Quantum bond vibrations in the cation of s-indacene, C₁₂H₈⁺

In a Su–Schrieffer–Heeger model without Coulomb terms, 11 π electrons in all, each of spin ½, move on 12 carbon atoms, bonded along 1–2–3–4–5–6–7–8–9–10–11–12–1, 3–11, 5–9. The one-electron matrix h has −t on each of the 14 bonds, and each t is the coordinate of its own untruncated oscillator, with the potential (t − 1)²/κ and the quantum ω. In units of an unstrained bond's hopping, κ = 0.4 and ω = 0.1. Enclose the ground energy E, counted from the free oscillators' zero-point energy.

Bounds are rounded outwards (lower ones down, upper ones up), and both terms of a bond's energy are rounded so as to lower it. The tables' gaps come from the printed numbers.

At t = 1, det(x + h) = x(x − 2)(x² + x − 1)²(x² + x − 3)(x⁴ − x³ − 5x² + 2x + 4). The occupied Hückel levels are −2.438, −2.000, −1.303, −1.139, −0.618, −0.618, the last singly, which before rounding give −15.613. A Lewis structure that doubles 1–12, 2–3, 4–5, 6–7, 8–9, at t = 1.4, gives E ≤ −5·2.4 = −12.

At any geometry the electrons' energy is at least −tr|X| − μ, with X = h − μ, and tr|X| ≤ tr(A + XA⁻¹X)/2 for every matrix A > 0. That is quadratic in the t's, so H lies above a set of softened harmonic oscillators. For μ = 0 and a diagonal A, each atom adds −A/2. A bond gains −ct², with c the mean of 1/A on its two atoms, and its ground energy is −c/(1 − κc) + (ω/2)(√(1 − κc) − 1).
A = 1.9, as in McClelland's bound, gives E ≥ −12·0.95 − 14(0.6667 + 0.0056) = −20.8122. Better, take A = 1.8 on the eight atoms with two bonds and 2.2 on the four atoms with three bonds:
four bonds of type 2–2: c = 5/9, 1 − κc = 7/9, energy −0.7143 − 0.006
eight bonds of type 2–3: c = 50/99, 1 − κc = 79/99, energy −0.633 − 0.0054
two bonds of type 3–3: c = 5/11, 1 − κc = 9/11, energy −0.5556 − 0.0048
So E ≥ −(8·1.8 + 4·2.2)/2 − 4·0.7203 − 8·0.6384 − 2·0.5604 = −20.7092.

From above, relaxing the bonds to t = 1 + κp, with p the bond order, moves the levels to −2.96, −2.43, −1.63, −1.42, −0.80, −0.70, at an elastic cost of 1.800. From the unrounded levels, that determinant gives E ≤ −17.406, and mixing in states with one phonon and one electron–hole pair gives E ≤ −17.453 (40 ms). The tables give upper minus lower bound relative to the upper bound's gain over Hückel, here 1.840. The choice A = |X|, with μ at the Fermi level, makes the inequality exact at one geometry, but here μ lies on the half-filled level, so |X| is singular. The first two rows are worked above, and the last bound is a separate certificate with a full matrix A.
A | E ≥ | gap
a number | −20.8122 | 183%
by number of bonds | −20.7092 | 177%
optimized (10 ms) | −17.781 | 18%

The optimized A leaves frequencies of 0.46, 0.47, 0.50, 0.50, 0.65, 0.66, 0.73, 0.74, 0.75, 0.75, 0.84, 0.86, 0.86, 0.88 times ω. Against the determinant it loses 0.375, 42% of that in the potential's minimum and 58% in zero-point energy, while the phonon admixture gains 0.047. Uncertified:
bonds | relaxed t | mean t in the lower bound
1–2, 6–7 | 1.20 | 1.25
1–12, 7–8 | 1.29 | 1.25
2–3, 5–6 | 1.24 | 1.20
3–4, 4–5, 9–10, 10–11 | 1.24 | 1.24
3–11, 5–9 | 1.16 | 1.17
8–9, 11–12 | 1.18 | 1.20

one change | range of relaxed t | E ≥, optimized A | E ≤ | gap
ω = 0.03 | as above | −17.605 | −17.423 | 10%
ω = 0.3 | as above | −18.145 | −17.519 | 33%
ω = 0.5 | as above | −18.445 | −17.571 | 45%
ω = 1 | as above | −19.090 | −17.667 | 69%
κ = 0.1 | 1.04 to 1.07 | −16.221 | −16.075 | 32%
κ = 0.2 | 1.08 to 1.14 | −16.750 | −16.535 | 23%
κ = 0.3 | 1.12 to 1.22 | −17.268 | −16.994 | 20%
κ = 1.2 | 1.46 to 1.94 | −21.898 | −21.125 | 14%
κ = 1.5 | 1.51 to 2.28 | −23.493 | −22.507 | 14%